Two-dimensional He₂³⁺ at a bond length of 0.2: a lower bound from the local energy, built term by term

An electron moves in the xz plane around two fixed nuclei on the z axis: A, of charge 2, at z = −0.1, and B, of charge 2, at z = 0.1. Its distances are a from A and b from B. E is the ground-state energy. In atomic units, without the constant Coulomb energy between A and B,
  H = −∇²/2 + V, with V = −2/a − 2/b.
A large variational calculation gives E ≈ −21.0146 (computed), and the continuum starts at 0. The task is to prove a lower bound without a basis set.

The configurations are |a − b| ≤ 0.2 ≤ a + b. Let c = (a² + b² − 0.04)/(2ab), the cosine of the angle between the directions to A and B. The lowest state is unique and has no nodes, so it is a function of a and b that is symmetric in a and b. With Δ = ∇²,
  |∇a|² = 1, |∇b|² = 1, ∇a·∇b = c, Δa = 1/a, Δb = 1/b.

The local energy of φ = exp(−S) is
  W = Hφ/φ = V + ΔS/2 − |∇S|²/2.
For any state ψ of this form, integration by parts gives ⟨ψ|H − W|ψ⟩ = ∫|∇ψ − ψ∇φ/φ|²/2 ≥ 0, so E ≥ inf W (Barta's inequality). Here S must be finite inside the region. It may have cusps, but no kink across a line, which would add a delta function to W. W is concave in the coefficients of S, so optimizing them is a convex problem with one constraint for each configuration, and only a few constraints are active. Adding a multiple of f to S changes W at the rate Δf/2 − ∇S·∇f. It can raise the best bound by at most its coefficient times the sum of these rates, weighted by the active constraints' Lagrange multipliers. Limits are for ε → 0⁺. Where W diverges, the constraint is that its leading coefficient is not negative, and the rates are those of that coefficient. The rates use the printed coefficients. Multipliers and optimized values are only computed. The multipliers add up to 1, apart from those where W diverges, and negligible ones are left out. “Proved” means that W ≥ the bound, with its denominators cleared, was verified rigorously for all configurations by Bernstein subdivision. Proved bounds are rounded down, and the gaps and their percentages come from the bounds and E as printed.

Start with S = α(a + b), for which
  W = (α − 4)/(2a) + (α − 4)/(2b) − α² − α²c.
With α = 4, E ≥ −32 is proved, which leaves a gap of 11 to the computed E.
At the optimum, the active constraints are:
  (1) a = 0.4, b = 0.2 (on the axis, on the side of B): W = −2α² + 15α/4 − 15, multiplier 1
  (2) a = 0.2 + ε, b = ε (at B): εW → α/2 − 2, multiplier 25

Each new term comes from a scan of simple ones, with constants sized from the variational wave function. Every candidate in turn is added, with all the coefficients roughly optimized, and one is picked by how much of the gap it closes, with a penalty for a long Δf. The other candidates shown are sampled afterwards, favouring those that gain, but leaving out any that beat it or nearly tie. Pairs of the candidates shown are tried too, though some may be skipped. A pair is kept only if it looks clearly better than those tried that include the term picked and have no tiny coefficient. The search also tries dropping a term that it added earlier, or changing any constant in it. These tries are reported only when they are adopted.

Round 1. About 40 candidates are tried for a term βf, including these:
  f = (a − b)², Δf = 8 − 2a/b − 2b/a − 4c.
  f = a²/(0.5 + a) + b²/(0.5 + b), Δf = 4/(0.5 + a) − 5a/(0.5 + a)² + 2a²/(0.5 + a)³ + 4/(0.5 + b) − 5b/(0.5 + b)² + 2b²/(0.5 + b)³.
  f = ln(a² + b²), Δf = 4/(25(a² + b²)²).
  f = ln(0.05 + (a − b)²), Δf = 8(1 − 70a² + 140ab − 70b²)/(5ab(1 + 20a² − 40ab + 20b²)²).
With all the coefficients optimized again:
  f | rates at (1), (2) | weighted sum | best β | bound
  (a − b)² | −0.5, −0.2 | −5.5 | −2.7 | −21.8
  a²/(0.5 + a) + b²/(0.5 + b) | −6.3, 0 | −6.3 | no gain (meaning under about 1% of what is left to gain)
  ln(a² + b²) | −46, 0 | −46 | no gain
  ln(0.05 + (a − b)²) | −5.6, −2.2 | −61 | −0.19 | −23.4
Keep (a − b)², so that S = α(a + b) + β(a − b)².
With β = −2.7 and α = 3.05, E ≥ −21.77 is proved, which leaves a gap of 0.76.
At the optimum, the active constraint is:
  (1) a = 0.224, b = 0.075 (on the side of B): multiplier 1

Round 2. About 40 candidates are tried for a term γf, including these:
  f = ln(0.1 + a + b), Δf = 1/(a(0.1 + a + b)) + 1/(b(0.1 + a + b)) − 2(1 + c)/(0.1 + a + b)².
  f = (a − b)⁶, Δf = 6(a − b)⁵/a − 6(a − b)⁵/b + 60(1 − c)(a − b)⁴.
  f = ab/(a + b), Δf = −(2ab − 25a⁴ − 25a³b − 25ab³ − 25b⁴)/(25ab(a + b)³).
  f = ln(0.2 + ab), Δf = −(1 − 50a² − 50b²)/(5ab(1 + 5ab)²).
  f = (a − b)²/(0.05 + (a − b)²), Δf = 8(1 + 10a − 10b)(1 − 10a + 10b)(1 − 10a² + 20ab − 10b²)/(5ab(1 + 20a² − 40ab + 20b²)³).
  f = ln(0.05 + (a − b)²).
With all the coefficients optimized again:
  f | rate at (1) | best γ | bound
  ln(0.1 + a + b) | −9.4 | −0.061 | −21.24
  (a − b)⁶ | 0.0063 | 22 | −21.65
  ab/(a + b) | −0.63 | −0.28 | −21.61
  ln(0.2 + ab) | 2.6 | 0.20 | −21.27
  (a − b)²/(0.05 + (a − b)²) | −13 | −0.011 | −21.65
  ln(0.05 + (a − b)²) | −9.1 | −0.017 | −21.63
Keep ln(0.1 + a + b), so that S = α(a + b) + β(a − b)² + γ ln(0.1 + a + b).
With γ = −0.06, β = −2.6 and α = 3.194, E ≥ −21.25 is proved, which leaves a gap of 0.24.
At the optimum, the active constraints are:
  (1) a = 0.278, b = 0.129 (on the side of B): multiplier 0.82
  (2) a = 0.1745, b = 0.0255 (between A and B, on the side of B): multiplier 0.18
Constraint (2) lies on a = 0.1 + 0.5ℓ, b = 0.1 − 0.5ℓ for some ℓ, where
  W = 4β − 8β²ℓ² + 5(3α + 10γ − 12)/(3(1 + 5ℓ)) + 10βℓ/(1 + 5ℓ) + 5(3α + 10γ − 12)/(3(1 − 5ℓ)) − 10βℓ/(1 − 5ℓ).

Round 3. About 35 candidates are tried for a term δf, including these:
  f = a²/(0.5 + a) + b²/(0.5 + b).
  f = (a − b)⁴, Δf = 4(a − b)³/a − 4(a − b)³/b + 24(1 − c)(a − b)².
  f = a²/(0.05 + a²) + b²/(0.05 + b²), Δf = 4/(0.05 + a²) − 12a²/(0.05 + a²)² + 8a⁴/(0.05 + a²)³ + 4/(0.05 + b²) − 12b²/(0.05 + b²)² + 8b⁴/(0.05 + b²)³.
  f = ab, Δf = a/b + b/a + 2c. It makes ε²W → −2δ² at a = 1/ε + 0.2, b = 1/ε, so δ = 0.
  f = ln(0.02 + ab), Δf = −2(1 − 50a² − 50b²)/(ab(1 + 50ab)²).
  f = ab/(a + b).
  f = b/(0.05 + a) + a/(0.05 + b), Δf = 1/(b(0.05 + a)) − b/(a(0.05 + a)²) − 2c/(0.05 + a)² + 2b/(0.05 + a)³ + 1/(a(0.05 + b)) − a/(b(0.05 + b)²) − 2c/(0.05 + b)² + 2a/(0.05 + b)³.
With all the coefficients optimized again:
  f | rates at (1), (2) | weighted sum | best δ | bound
  a²/(0.5 + a) + b²/(0.5 + b) | −1.1, 6.2 | 0.21 | 0.18 | −21.192
  (a − b)⁴ | 0.044, 0.35 | 0.099 | 1.7 | −21.068
  a²/(0.05 + a²) + b²/(0.05 + b²) | −15, 44 | −4.4 | −0.0068 | −21.217
  ln(0.02 + ab) | −27, 74 | −8.8 | −0.014 | −21.161
  ab/(a + b) | −1.73, 8.82 | 0.17 | 0.051 | −21.232
  b/(0.05 + a) + a/(0.05 + b) | 16, 190 | 47 | 0.00080 | −21.205
Keep (a − b)⁴, so that S = α(a + b) + β(a − b)² + γ ln(0.1 + a + b) + δ(a − b)⁴.
With δ = 1.7, γ = −0.063, β = −2.698 and α = 3.1852, E ≥ −21.07 is proved, which leaves a gap of 0.055.
At the optimum, the active constraints are:
  (1) a = 0.303, b = 0.103 (on the axis, on the side of B): multiplier 0.63
  (2) a = 0.152, b = 0.048 (between A and B, on the side of B): multiplier 0.28
  (3) a = 0.257, b = 0.152 (on the side of B): multiplier 0.09
  (4) a = 0.2 + ε, b = ε (at B): εW → α/2 − β/5 + 5γ/3 − 2δ/125 − 2, multiplier 0.4
Constraint (1) lies on a = 0.2 + b, where
  W = (125α − 50β − 4δ − 500)/(250b) + (125α + 50β + 4δ − 500)/(50(1 + 5b)) + 5γ/(2(1 + 5b)(0.3 + 2b)) + γ/(2b(0.3 + 2b)) − 2γ/(0.3 + 2b)² − (2α + 2γ/(0.3 + 2b))²/2.

Round 4. About 35 candidates are tried for a term ηf, including these:
  f = 1/(a + b), Δf = −1/(a(a + b)²) − 1/(b(a + b)²) + 4(1 + c)/(a + b)³.
  f = ab. It makes ε²W → −2η² at a = 1/ε + 0.2, b = 1/ε, so η = 0.
  f = ln(0.02 + (a − b)²), Δf = 4(1 + 10a − 10b)(1 − 10a + 10b)/(ab(1 + 50a² − 100ab + 50b²)²).
  f = ln(0.5 + a) + ln(0.5 + b), Δf = 1/(a(0.5 + a)) − 1/(0.5 + a)² + 1/(b(0.5 + b)) − 1/(0.5 + b)².
  f = a²/(0.5 + a) + b²/(0.5 + b).
With all the coefficients optimized again:
  f | rates at (1), (2), (3), (4) | weighted sum | best η | bound
  1/(a + b) | 95, −340, 76, −13 | −34 | −0.0013 | −21.031
  ln(0.02 + (a − b)²) | −21, 5.5, 0.62, −3.3 | −13 | −0.00029 | −21.065
  ln(0.5 + a) + ln(0.5 + b) | −9.8, 21, −8.7, 1 | −0.68 | −0.055 | −21.056
  a²/(0.5 + a) + b²/(0.5 + b) | −1.5, 5.8, −0.90, 0 | 0.60 | no gain
Keep 1/(a + b), so that S = α(a + b) + β(a − b)² + γ ln(0.1 + a + b) + δ(a − b)⁴ + η/(a + b).
With η = −0.0013, δ = 1.7, γ = −0.08, β = −2.694 and α = 3.2121, E ≥ −21.0321 is proved, which leaves a gap of 0.018.
At the optimum, the active constraints are:
  (1) a = 0.343, b = 0.143 (on the axis, on the side of B): multiplier 0.55
  (2) a = 0.164, b = 0.06 (on the side of B): multiplier 0.4
  (3) a = 0.212, b = 0.012 (on the axis, on the side of B): multiplier 0.03
  (4) a = 0.3, b = 0.2 (on the side of B): multiplier 0.02

Round 5. About 35 candidates are tried for a term ζf, including these:
  f = (a − b)²/(0.05 + (a − b)²).
  f = a²/(0.2 + a²) + b²/(0.2 + b²), Δf = 4/(0.2 + a²) − 12a²/(0.2 + a²)² + 8a⁴/(0.2 + a²)³ + 4/(0.2 + b²) − 12b²/(0.2 + b²)² + 8b⁴/(0.2 + b²)³.
  f = (a − b)⁶.
  f = ln(0.02 + (a − b)²).
  f = a²/(0.5 + a) + b²/(0.5 + b).
  f = 1/(a² + b²), Δf = −8/(a² + b²)² + 8a²/(a² + b²)³ + 8b²/(a² + b²)³ + 16abc/(a² + b²)³.
With all the coefficients optimized again:
  f | rates at (1), (2), (3), (4) | weighted sum | best ζ | bound
  (a − b)²/(0.05 + (a − b)²) | −5.0, 1.3, −97, 0.74 | −5.1 | −0.00084 | −21.0277
  a²/(0.2 + a²) + b²/(0.2 + b²) | −7.9, 13, 5.0, −8.8 | 0.83 | no gain
  (a − b)⁶ | −0.0039, 0.0049, −0.075, 0.00072 | −0.0024 | −2.0 | −21.0267
  ln(0.02 + (a − b)²) | −14, 4.1, −260, 1.8 | −14 | −0.00029 | −21.0281
  a²/(0.5 + a) + b²/(0.5 + b) | −2.7, 4.5, 2.4, −2.5 | 0.34 | no gain
  1/(a² + b²) | 463, −779, 1540, 482 | −1.1 | no gain
Keep (a − b)⁶, so that S = α(a + b) + β(a − b)² + γ ln(0.1 + a + b) + δ(a − b)⁴ + η/(a + b) + ζ(a − b)⁶.
With ζ = −2, η = −0.0013, δ = 1.84, γ = −0.08, β = −2.697 and α = 3.2116, E ≥ −21.0274 is proved, which leaves a gap of 0.013.
The search went further, but those steps are left out, as each gained little or was not proved.

In all, S = 3.2116(a + b) − 2.697(a − b)² − 0.08 ln(0.1 + a + b) + 1.84(a − b)⁴ − 0.0013/(a + b) − 2(a − b)⁶
gives E ≥ −21.0274. The gap is 0.12% of the first one, and 0.061% of the binding energy. Optimized, all the terms give −21.0267, and leaving out one that was added earlier would give:
  without (a − b)²: −23.4
  without ln(0.1 + a + b): −21.22
  without (a − b)⁴: −21.086
  without 1/(a + b): −21.064